Ground-state bootstrap of a triangle of quartic oscillators

On the whole of ℝ³, with ħ = 1, H = ½(p_x² + p_y² + p_z²) + V and
  V = (x² + y² + z²) + (x⁴ + y⁴ + z⁴) + 0.5(xy + xz + yz).
Bound the ground energy E₀ on both sides.

Bounds, including derived ones, are rounded outwards (lower ones down, upper ones up). Widths, growth factors and percentages come from the printed numbers, and keep two significant digits.

Expanded, V = x⁴ + y⁴ + z⁴ + x² + 0.5xy + 0.5xz + y² + 0.5yz + z². The ground state is invariant under (x, y, z) → (−x, −y, −z), (y, z) → (z, y) and (x, y) → (y, x). The partial derivatives of V are
  V_x = 4x³ + 2x + 0.5y + 0.5z
  V_y = 4y³ + 0.5x + 2y + 0.5z
  V_z = 4z³ + 0.5x + 0.5y + 2z
Stationarity, ⟨[H, O]⟩ = 0, gives
  O = xp_x: ⟨p_x²⟩ = 4⟨x⁴⟩ + 2⟨x²⟩ + 0.5⟨xy⟩ + 0.5⟨xz⟩
So E₀ = ⟨ε⟩, with ε = 3x⁴ + 3y⁴ + 3z⁴ + 2x² + xy + xz + 2y² + yz + 2z².

Every state has ⟨O†O⟩ ≥ 0, and the ground state also has ⟨O†[H, O]⟩ ≥ 0, as O cannot lower its energy. For O = ∂_x + W, with a polynomial W, these are ⟨P⟩ ≥ 0 and ⟨N⟩ ≥ 0, where
  P = xV_x + W² − W_x, N = ½V_xx − 2WV_x + 0.5|∇W|², and likewise in the other variables.

From below:
  O = ∂_x + 1.8x + 0.1y + 0.1z: P₁ = 4x⁴ + 5.24x² + 0.86xy + 0.86xz + 0.01y² + 0.02yz + 0.01z² − 1.8
  O = ∂_y + 0.1x + 1.8y + 0.1z: P₂ = 4y⁴ + 0.01x² + 0.86xy + 0.02xz + 5.24y² + 0.86yz + 0.01z² − 1.8
  O = ∂_z + 0.1x + 0.1y + 1.8z: P₃ = 4z⁴ + 0.01x² + 0.02xy + 0.86xz + 0.01y² + 0.86yz + 5.24z² − 1.8
  ε − 0.5P₁ − 0.5P₂ − 0.5P₃ = x⁴ + y⁴ + z⁴ − 0.63x² + 0.13xy + 0.13xz − 0.63y² + 0.13yz − 0.63z² + 2.7
This equals 2.34 + vᵀGv, where the positive pivots of G's Gaussian elimination show that it is a sum of squares:
  v = (z², yz, y², xz, xy, x², 1), G = [1, 0, −0.05, 0, −0.09, −0.05, −0.315; 0, 0.1, 0, 0.09, 0.089, −0.09, 0.065; −0.05, 0, 1, −0.089, 0, −0.05, −0.315; 0, 0.09, −0.089, 0.1, 0.09, 0, 0.065; −0.09, 0.089, 0, 0.09, 0.1, 0, 0.065; −0.05, −0.09, −0.05, 0, 0, 1, −0.315; −0.315, 0.065, −0.315, 0.065, 0.065, −0.315, 0.36], pivots ≈ 1.0, 0.10, 1.0, 0.011, 0.0045, 0.37, 0.017
Hence E₀ ≥ 2.34.

From above:
  O = ∂_x + 2.6x: N₄ = −20.8x⁴ − 4.4x² − 2.6xy − 2.6xz + 4.38
  O = ∂_y + 2.6y: N₅ = −20.8y⁴ − 2.6xy − 4.4y² − 2.6yz + 4.38
  O = ∂_z + 2.6z: N₆ = −20.8z⁴ − 2.6xz − 2.6yz − 4.4z² + 4.38
  −ε − 0.2N₄ − 0.2N₅ − 0.2N₆ = 1.16x⁴ + 1.16y⁴ + 1.16z⁴ − 1.12x² + 0.04xy + 0.04xz − 1.12y² + 0.04yz − 1.12z² − 2.628
This equals −3.49 + vᵀGv:
  v = (z², yz, y², xz, xy, x², 1), G = [1.16, 0, −0.014, 0, −0.02, −0.014, −0.56; 0, 0.028, 0, 0.02, 0.02, −0.02, 0.02; −0.014, 0, 1.16, −0.02, 0, −0.014, −0.56; 0, 0.02, −0.02, 0.028, 0.02, 0, 0.02; −0.02, 0.02, 0, 0.02, 0.028, 0, 0.02; −0.014, −0.02, −0.014, 0, 0, 1.16, −0.56; −0.56, 0.02, −0.56, 0.02, 0.02, −0.56, 0.862], pivots ≈ 1.2, 0.028, 1.2, 0.013, 0.011, 1.1, 0.026
Hence E₀ ≤ 3.49.

Give weight 1 to x, y and z and weight 2 to each momentum. Both conditions, for all O up to a total weight, and stationarity, for products of two such O, form a semidefinite program in the moments. Its least and greatest ⟨H⟩ bound E₀, and its duals are checked exactly. The width between the bounds is relative to the zero-point energy, E₀ − min V ≈ 2.77.

constraints | free moments | lower | upper | width | seconds
⟨V⟩ with position moments only | 6 | −0.0001 | none | — | 0.03
weight 2, without ⟨O†[H, O]⟩ ≥ 0 | 6 | 2.39 | none | — | 0.03
weight 2 (13 operators) | 6 | 2.39 | 3.40 | 0.36 | 0.06
weight 3 (32 operators) | 15 | 2.7676 | 2.798 | 0.011 | 0.1
weight 4 (71 operators) | 29 | 2.7696223 | 2.76991 | 1.0×10⁻⁴ | 0.6
weight 5 (140 operators) | 54 | 2.76962870 | 2.76962889 | 6.9×10⁻⁸ | 3

Trial states give E₀ ≤ 2.7788 (Hartree product) and E₀ ≤ 2.76962872 (24 oscillator states a variable). The bootstrap's upper bound passes the first at weight 4.

With constraints left out at weight 4, each bound's distance from the opposite end of the best interval, [2.76962870, 2.76962872], grows by the factor in brackets:

restriction | lower | upper
momenta appear in no product | 2.7628 (×1100) | 3.37 (×2100)
no product of two momenta | 2.769576 (×8.2) | 2.76992 (×1.0)
no O above weight 2 mixes three variables | 2.7696223 (×1.0) | 2.76991 (×1.0)
⟨O†O⟩ only without momenta | 2.47 (×47000) | 2.830 (×210)
⟨O†[H, O]⟩ ≥ 0 only to weight 3, stationarity kept | 2.7676 (×320) | 2.798 (×100)

The same constraints bound other means. The further columns are uncertified.

mean of | certified at weight 4 | a loose optimum at weight 2, without ⟨O†[H, O]⟩ ≥ 0 | Hartree product state
x² | [0.23515, 0.23533] | 0.29 | 0.23
xy | [−0.01195, −0.01190] | −0.021 | 0 within 10⁻⁴
x⁴ | [0.15483, 0.15497] | 0.082 | 0.15
p_x² | [1.07803, 1.07827] | 0.88 | 1.08

The covariance of x and y is in [−0.01195, −0.01190], so they are anticorrelated. A Gaussian with variances 0.23, 0.23 and 0.23 gives E₀ ≤ 2.7966, above the best upper bound by 0.97% of the zero-point energy. The harmonic approximation min V + ½Σω, with min V ≈ 0 and ω ≈ 1.22, 1.22, 1.73, gives 2.085, which is provably too low.